Second-order bounds on the spin population of Ge in quartet NaGe

NaGe has a bond of 2.74 Å, with z pointing from Na to Ge. Ĥ is the Coulomb Hamiltonian of 5 electrons (38 more are frozen) in 8 orbitals: 10σ² 11σ¹ 5π² of Hartree–Fock (ROHF) in cc-pVTZ, and the 4 virtual combinations closest to the ANO-RCC-MB space. Its rounded integrals define a finite-basis problem, not the continuum one. Energies are in Eh, with totals counted from E(ROHF) = −2237.251 Eh. The spin-averaged Fock levels are 10σ −0.496 (84% on Ge), 11σ −0.082 (84% on Ge), 5π −0.057 (91% on Ge), 12σ 0.010 (93% on Na), 6π 0.071 (91% on Na) and 13σ 0.152 (75% on Na). Percentages are uncertified weights of orbitals on atoms and, below, of vectors in excitations i → a of the ROHF determinant (only the largest are listed).

ψ is the lowest of 144 ⁴A₂ states (in C₂v), and A is the spin population of Ge, n↑ − n↓ on that atom for the largest S_z. Operators are projected on these states. Atomic orbitals are the valence ANO-RCC-MB functions, projected on the active orbitals and Löwdin-orthogonalized. Enclose ⟨A⟩ in ψ with a width quadratic in the error of the trial states φ: configuration interaction truncated by excitation rank. A sharp floor under the second level may be used. Bounds are rounded outwards. Widths are taken from the printed bounds; other table entries, intermediate steps and diagnostics use unrounded values.

As exceptions, shares of the width and ratios quoted in the text come from the printed numbers. The bound s on the sine of φ's angle to ψ is rounded up.

The one-electron matrix of n↑ has the rounded eigenvalues 0 (×4), 1 (×4). Filling the unrounded ones from either end with 4 up spins and 1 down spin gives A₋ = −1 ≤ A ≤ A₊ = 4. The second ⁴A₂ level (85% 11σ → 12σ), rounded down, is β = 0.084. A verified Cholesky factorization of Ĥ − β plus a rank-one term proves that only ψ lies below it (this step needs the whole matrix, and is not timed below). Let E and a be the means in φ, r = (Ĥ − E)φ, σ = ‖r‖ and f = (A − a)φ. By Temple and Eckart, the sine of φ's angle to ψ is at most s = σ/√(σ² + (β − E)²).

For x ⊥ φ, subtracting [Ĥ, |x⟩⟨φ| − |φ⟩⟨x|] from A leaves ⟨A⟩ unchanged since ψ is an eigenstate (the hypervirial theorem). In φ, the mean becomes a′ = a − 2⟨r, x⟩ and the spread ρ = ‖f − Kx‖, where K is Ĥ − E projected off φ. Splitting ψ along and across φ then puts ⟨A⟩ between a′ ∓ 2sρ + s²(A∓ − a′ ∓ 2σ‖x‖), and solving Kx ≈ f removes the term linear in s.

CISDT has E = −0.0089 and σ = 0.001942, so s = 0.001942/√(0.001942² + 0.0929²) < 0.0210. It has a = 2.55036, ‖f‖ = 0.6909 and ⟨r, f⟩ = 5.45×10⁻⁶. On f, K has mean 0.23839 and root mean square 0.30149, so the best multiple is x = (0.23839/0.30149²) f = 2.62 f, with ρ = 0.6909×√(1 − (0.23839/0.30149)²) ≈ 0.423. With x minimizing ρ among m vectors f, Kf, …:
m | ms | ρ | ‖x‖ | a′ | 2sρ | lower | upper
0 | – | 0.691 | 0 | 2.55036 | 0.0289 | 2.519 | 2.580
1 | 1 | 0.423 | 1.81 | 2.55033 | 0.0177 | 2.531 | 2.569
2 | 3 | 0.194 | 3.82 | 2.55022 | 0.00812 | 2.540 | 2.559
4 | 6 | 0.0887 | 4.44 | 2.55028 | 0.00371 | 2.5450 | 2.5547
8 | 8 | 0.0247 | 4.70 | 2.55026 | 0.00103 | 2.5476 | 2.5520
16 | 12 | 0.000378 | 4.75 | 2.55026 | 1.58×10⁻⁵ | 2.5486 | 2.5510

At m = 16 the bounds are 2.55026 − 1.58×10⁻⁵ − 0.000437×(3.550 + 0.018) and 2.55026 + 1.58×10⁻⁵ + 0.000437×(1.450 + 0.018). The two terms in ρ are then 1.3% of the width, against 95% at m = 0. The last x is 37% 5π → 6π, 34% 11σ → 12σ and 13% 11σ → 13σ, and its largest contributions to a′ − a are −3.7×10⁻⁵ (10σ² 11σ 5π → 12σ 6π 13σ²), −2.5×10⁻⁵ (10σ² 5π² → 6π² 13σ²) and −1.9×10⁻⁵ (10σ² 11σ → 6π² 13σ).

Diagonalization gives 2.5503, from which these errors are counted. Each row uses the first m within 15% of its best width, and the last column divides its width by 0.104, the distance from ROHF's 2.654 to the uncertified true 2.550 (A₋ or A₊ marks a bound no better than that):
φ | dimension | σ | s | error of a | of the last a′ | width at m = 0 | m used | lower | upper | relative width
ROHF | 1 | 0.0701 | 0.641 | 0.10 | 0.0036 | 3.8 | 4 | 0.7 | 3.6 | 28
CIS | 14 | 0.0660 | 0.613 | 0.073 | 0.0039 | 3.6 | 4 | 0.8 | 3.5 | 26
CISD | 59 | 0.0164 | 0.174 | −0.0036 | 0.00047 | 0.65 | 8 | 2.42 | 2.61 | 1.8
CISDT | 116 | 0.00194 | 0.0210 | 0.00010 | 2.8×10⁻⁶ | 0.061 | 16 | 2.5486 | 2.5510 | 0.023

From CIS to CISDT, s falls 29-fold, the plain width 59-fold and the corrected one 1100-fold. The ROHF value, 2.653604, is first excluded by CISD, and CISDT proves that correlation in this space lowers ⟨A⟩ by 0.1026 to 0.1051. ⟨A⟩ is positive, as ROHF is the first to prove. Of the uncertified shift, −0.104, changes of spin occupation (chiefly 10σ +0.006, 11σ −0.017, 5π −0.016, 12σ +0.009 and 6π +0.015) supply −0.021. The other −0.083 is off-diagonal, A_pq times the spin density matrix, with its largest terms from 5π–6π (4×0.290×(−0.0273) ≈ −0.032), 11σ–12σ (2×0.246×(−0.0485) ≈ −0.024) and 10σ–13σ (2×0.348×(−0.0259) ≈ −0.018).

Changing Na–Ge from 2.74 Å, with new orbitals, CISDT gives:
Na–Ge | ROHF | range | s | m | ρ | a′ | lower | upper
2.40 Å | 2.67 | [−1, 4] | 0.020 | 16 | 0.00020 | 2.5689 | 2.5675 | 2.5696
3.20 Å | 2.59 | [−1, 4] | 0.027 | 16 | 0.00098 | 2.4876 | 2.4851 | 2.4888
3.70 Å | 2.44 | [−1, 4] | 0.038 | 16 | 0.0023 | 2.3651 | 2.3600 | 2.3676
4.40 Å | 2.14 | [−1, 4] | 0.040 | 16 | 0.0026 | 2.1290 | 2.1239 | 2.1321

So ⟨A⟩ falls at each step from 2.40 Å to 4.40 Å.